Inner projections for two anyons with statistics parameter 1/3 in a trap, with inverse-quartic repulsion

Two anyons in a plane gain the phase exp(iπα), α = 1/3, on exchange, and their wavefunction vanishes at contact. They have H = ½(p₁² + p₂² + r₁² + r₂²) + V in oscillator units, with V = 200/r⁴ at distance r. E is the lowest level with relative angular momentum 2 + α and an unexcited centre of mass.

Bounds are rounded outwards (lower ones down, upper ones up). Gaps come from the printed numbers.

Write the state as f(r) times the free r^(7/3) exp(−r²/4). On f, H = 13/3 + K + V, and means ⟨…⟩ have the weight r^(17/3) exp(−r²/2). Here Krᵏ = k rᵏ − k(k + 14/3) rᵏ⁻², so Kr = −(17/3)/r + r and Kr² = −40/3 + 2r². Its levels are 0, 2, 4, 6, … ⟨Krᵏ⟩ = 0 and ⟨r⟩ = μ = √2 Γ(23/6)/Γ(10/3) ≈ 2.487298 give ⟨r⁻¹⟩ = (3/17)μ, ⟨r²⟩ = 20/3, ⟨r³⟩ = (23/3)μ, ⟨r⁴⟩ = 520/9, ⟨r⁵⟩ = (667/9)μ, ⟨r⁶⟩ = 16640/27, ⟨r⁷⟩ = (23345/27)μ and ⟨r⁸⟩ = 632320/81.

Schwarz's inequality gives V ≥ |g⟩⟨g|/⟨g²/V⟩ for any g. Choosing g = (K − ε)f makes this weaker repulsion solvable: it lifts as many of K's levels above ε as the quadratic form G = ⟨fg⟩ + ⟨g²/V⟩ has negative directions. Try f = 1, with Kf = 0 and 1/V = r⁴/200:
⟨r⁴f²⟩ = ⟨r⁴⟩ = 520/9.
So G = (13/45)ε² − ε, negative from 0 to 3.462. K's next level is 2, so this proves only E − 13/3 ≥ 2.

At ε = 2.665, two levels must be lifted:
f = 1 − 0.023542r − 0.080203r²
g ≈ 0.133405/r − 1.59563 + 0.0391974r + 0.053335r² (used unrounded)
⟨fg⟩ ≈ −0.5044
⟨g²/V⟩ ≈ 0.2326;
f = 1 − 1.3263r + 0.41389r²
g ≈ 7.5157/r − 8.18353 + 2.20829r − 0.275237r² (used unrounded)
⟨fg⟩ ≈ −0.758949
⟨g²/V⟩ ≈ 0.758824.
G ≈ [[−0.2718, 1.05×10⁻⁵], [1.05×10⁻⁵, −0.000125]] is negative definite, so E − 13/3 ≥ 2.665. Bazley's projection on 1, 2, 4, 8 and 16 of K's eigenfunctions gives 2.000, 2.558, 2.7019, 2.70483 and 2.7050019.

Building f from the first n of 1, r, r², …, with Rayleigh–Ritz in the same, encloses E − 13/3. Gaps are relative to V's shift of this level, about 2.71.
n | lower | upper | gap | time
2 | 1.99 | 4.43 | 90% | 8 ms
3 | 2.66 | 2.85 | 7.0% | 8 ms
4 | 2.7023 | 2.7067 | 0.16% | 10 ms
6 | 2.70491 | 2.70541 | 0.018% | 20 ms
8 | 2.704985 | 2.705020 | 0.0013% | 30 ms
12 | 2.70500340 | 2.70500430 | 3.3×10⁻⁵% | 70 ms
16 | 2.705003902 | 2.705003936 | 1.3×10⁻⁶% | 0.10 s
So 7.038337235 ≤ E ≤ 7.038337270.